A ground-state mean from energy bounds: a compass model in a field on an infinite stub chain

Each site has a spin ½ with Pauli matrices X, Y, Z, and a string is a product of these. H is the sum of h over all shifts of the site numbers by multiples of 3. Its ground-state energy is e₀ for each copy of h. Enclose ⟨O⟩ in any ground state that those shifts leave unchanged, for
  (a) h = −3Y₁Y₂ − 2X₁X₃ − 4Z₃Z₄ − X₁ − X₂ − X₃
    O = X₁X₃
  (b) h = −3Y₁Y₂ − 3Z₁Z₃ − 3X₃X₄ − Y₁ − Y₂ − Y₃
    O = Y₁ + Y₂ + Y₃
  (c) h = −2Y₁Y₂ − 2X₁X₃ − 4Z₃Z₄ − 2Z₁ − Z₂ − Z₃
    O = Y₁Y₂

Bounds are rounded outwards (lower ones down, upper ones up). Percentages come from the rounded numbers as printed.

(a) For an upper bound, take these blocks side by side (unnormalized, with Z = 1 on ↑), repeated every six sites:
  3|↑↑↑⟩ + 5|↑↑↓⟩ + 3|↑↓↑⟩ + |↑↓↓⟩ + |↓↑↑⟩ + 3|↓↑↓⟩ + 5|↓↓↑⟩ + 3|↓↓↓⟩ on sites 3, 4 and 5, with ⟨X₃⟩ = ⟨X₅⟩ = 9/11, ⟨X₄⟩ = 7/11, ⟨Z₃Z₄⟩ = ⟨Y₄Y₅⟩ = 6/11
  3|↑↑↑⟩ + 7|↑↑↓⟩ + 4|↑↓↑⟩ + 2|↑↓↓⟩ + |↓↑↑⟩ + 4|↓↑↓⟩ + 7|↓↓↑⟩ + 5|↓↓↓⟩ on sites 6, 7 and 8, with ⟨X₆⟩ = 138/169, ⟨X₇⟩ = 106/169, ⟨X₈⟩ = 136/169, ⟨Z₆Z₇⟩ = 95/169, ⟨Y₇Y₈⟩ = 90/169
A term's mean is the product of its parts' means in the blocks. The terms of h and of its shift by 3 give e₀ ≤ [−3·(90/169) − 2·(106/169)·(9/11) − 4·(6/11) − 106/169 − 136/169 − 9/11 − 3·(6/11) − 2·(7/11)·(138/169) − 4·(95/169) − 7/11 − 9/11 − 138/169]/2 ≤ −7.1256.

From here on, consider only states that H's shifts leave unchanged, so that a string and its shifts have the same mean. If K = h + λO has ⟨K⟩ ≥ L in every such state, then in a ground state λ⟨O⟩ is at least L minus the trial energy.

For λ = 2, K = −3Y₁Y₂ − 4Z₃Z₄ − X₁ − X₂ − X₃. On any set of mutually anticommuting strings P, Σ⟨P⟩² ≤ 1, because the operator Σ⟨P⟩P has the mean Σ⟨P⟩² and squares to that same number. These inequalities can be added with weights. The weighted sets
  3 × {Y₁Y₂, X₂}
  4 × {Z₃Z₄, X₃}
  9 × {Z₃Z₄, Y₄Y₅, X₄}
add up to 12⟨Y₁Y₂⟩² + 13⟨Z₃Z₄⟩² + 9⟨X₁⟩² + 3⟨X₂⟩² + 4⟨X₃⟩² ≤ 16. By Cauchy–Schwarz, with each squared coupling divided by its coefficient in that sum,
  ⟨K⟩² ≤ 16·(9/12 + 16/13 + 1/9 + 1/3 + 1/4) = 5008/117,
so ⟨O⟩ ≥ (−√(5008/117) + 7.1256)/2 ≥ 0.291.

For λ = −4, K = −3Y₁Y₂ − 6X₁X₃ − 4Z₃Z₄ − X₁ − X₂ − X₃. The weighted sets
  1 × {Y₁Y₂, X₂}
  1 × {Z₃Z₄, X₃}
  1 × {Z₃Z₄, Y₄Y₅, X₄}
  6 × {Z₃Z₄, Y₄Y₅, X₄X₆}
add up to 8⟨Y₁Y₂⟩² + 6⟨X₁X₃⟩² + 8⟨Z₃Z₄⟩² + ⟨X₁⟩² + ⟨X₂⟩² + ⟨X₃⟩² ≤ 9. By Cauchy–Schwarz,
  ⟨K⟩² ≤ 9·(9/8 + 36/6 + 16/8 + 1 + 1 + 1) = 873/8,
so ⟨O⟩ ≤ (√(873/8) − 7.1256)/4 ≤ 0.831.

Hence 0.291 ≤ ⟨O⟩ ≤ 0.831, which is 27% of [−1, 1]. Numerically (uncertified, on a ring of 12 sites) ⟨O⟩ ≈ 0.553.

(b) For an upper bound, start from the uniform mixture with Y₁ = Y₁Y₂ = Y₃ = 1, repeated every three sites. With c = cos θ and s = sin θ, U = exp(iθG/2) has U†PU = cP + i·sPG if P anticommutes with G. Apply U, with all its repeats, in turn for
  G = X₃Z₄, c₁ = 15/17, s₁ = 8/17
  G = X₁Z₃, c₂ = 12/13, s₂ = −5/13
Only products of the fixed strings have nonzero means in the starting state, so ⟨Y₁Y₂⟩ = ⟨Y₁⟩ = ⟨Y₃⟩ = c₁c₂ = 180/221, ⟨Z₁Z₃⟩ = −c₁s₂ = 75/221, ⟨X₃X₄⟩ = s₁c₂ = 96/221, ⟨Y₂⟩ = 1. This gives ⟨h⟩ = −3·(180/221) − 3·(75/221) − 3·(96/221) − 180/221 − 1 − 180/221 = −1634/221 ≤ −7.3936.

For λ = 1, K = −3Y₁Y₂ − 3Z₁Z₃ − 3X₃X₄. The weighted sets
  1 × {X₃X₄, Y₄Y₅, Z₄Z₆}
add up to ⟨Y₁Y₂⟩² + ⟨Z₁Z₃⟩² + ⟨X₃X₄⟩² ≤ 1. By Cauchy–Schwarz,
  ⟨K⟩² ≤ 1·(9 + 9 + 9) = 27,
so ⟨O⟩ ≥ (−√27 + 7.3936) ≥ 2.197.

For λ = −3/2, K = −3Y₁Y₂ − 3Z₁Z₃ − 3X₃X₄ − (5/2)Y₁ − (5/2)Y₂ − (5/2)Y₃. The weighted sets
  5 × {Y₂}
  6 × {Z₁Z₃, X₃X₄, Y₃}
  7 × {X₃X₄, Y₄Y₅, Z₄Z₆}
  6 × {X₃X₄, Z₄Z₆, Y₄}
add up to 7⟨Y₁Y₂⟩² + 19⟨Z₁Z₃⟩² + 19⟨X₃X₄⟩² + 6⟨Y₁⟩² + 5⟨Y₂⟩² + 6⟨Y₃⟩² ≤ 24. By Cauchy–Schwarz,
  ⟨K⟩² ≤ 24·(9/7 + 9/19 + 9/19 + (25/4)/6 + (25/4)/5 + (25/4)/6) = 17768/133,
so ⟨O⟩ ≤ (√(17768/133) − 7.3936)/(3/2) ≤ 2.777.

Hence 2.197 ≤ ⟨O⟩ ≤ 2.777, which is 9.7% of [−3, 3]. Numerically ⟨O⟩ ≈ 2.579.

(c) For an upper bound, start from the uniform mixture with Z₂ = Z₃ = Z₃Z₄ = 1, repeated every three sites. Apply U, with all its repeats, in turn for
  G = Y₁X₂, c₁ = 24/25, s₁ = 7/25
  G = X₁Y₃, c₂ = 40/41, s₂ = −9/41
Then ⟨Y₁Y₂⟩ = s₁c₂ = 56/205, ⟨X₁X₃⟩ = −s₂ = 9/41, ⟨Z₃Z₄⟩ = c₁c₂² = 1536/1681, ⟨Z₁⟩ = c₁c₂ = 192/205, ⟨Z₂⟩ = c₁ = 24/25, ⟨Z₃⟩ = c₂ = 40/41. This gives ⟨h⟩ = −2·(56/205) − 2·(9/41) − 4·(1536/1681) − 2·(192/205) − 24/25 − 40/41 ≤ −8.4491.

For λ = 3/2, K = −(1/2)Y₁Y₂ − 2X₁X₃ − 4Z₃Z₄ − 2Z₁ − Z₂ − Z₃. The weighted sets
  1 × {Y₁Y₂, Z₂}
  2 × {Y₁Y₂, X₁X₃, Z₁}
  1 × {X₁X₃, Z₃}
  4 × {Z₃Z₄, Y₄Y₅, X₄X₆}
add up to 7⟨Y₁Y₂⟩² + 7⟨X₁X₃⟩² + 4⟨Z₃Z₄⟩² + 2⟨Z₁⟩² + ⟨Z₂⟩² + ⟨Z₃⟩² ≤ 8. By Cauchy–Schwarz,
  ⟨K⟩² ≤ 8·((1/4)/7 + 4/7 + 16/4 + 4/2 + 1 + 1) = 482/7,
so ⟨O⟩ ≥ (−√(482/7) + 8.4491)/(3/2) ≥ 0.100.

For λ = −3/2, K = −(7/2)Y₁Y₂ − 2X₁X₃ − 4Z₃Z₄ − 2Z₁ − Z₂ − Z₃. The weighted sets
  1 × {Y₁Y₂, Z₂}
  2 × {Y₁Y₂, X₁X₃, Z₁}
  1 × {X₁X₃, Z₃}
  4 × {Z₃Z₄, Y₄Y₅, X₄X₆}
add up to 7⟨Y₁Y₂⟩² + 7⟨X₁X₃⟩² + 4⟨Z₃Z₄⟩² + 2⟨Z₁⟩² + ⟨Z₂⟩² + ⟨Z₃⟩² ≤ 8. By Cauchy–Schwarz,
  ⟨K⟩² ≤ 8·((49/4)/7 + 4/7 + 16/4 + 4/2 + 1 + 1) = 578/7,
so ⟨O⟩ ≤ (√(578/7) − 8.4491)/(3/2) ≤ 0.426.

Hence 0.100 ≤ ⟨O⟩ ≤ 0.426, which is 16% of [−1, 1]. Numerically ⟨O⟩ ≈ 0.274.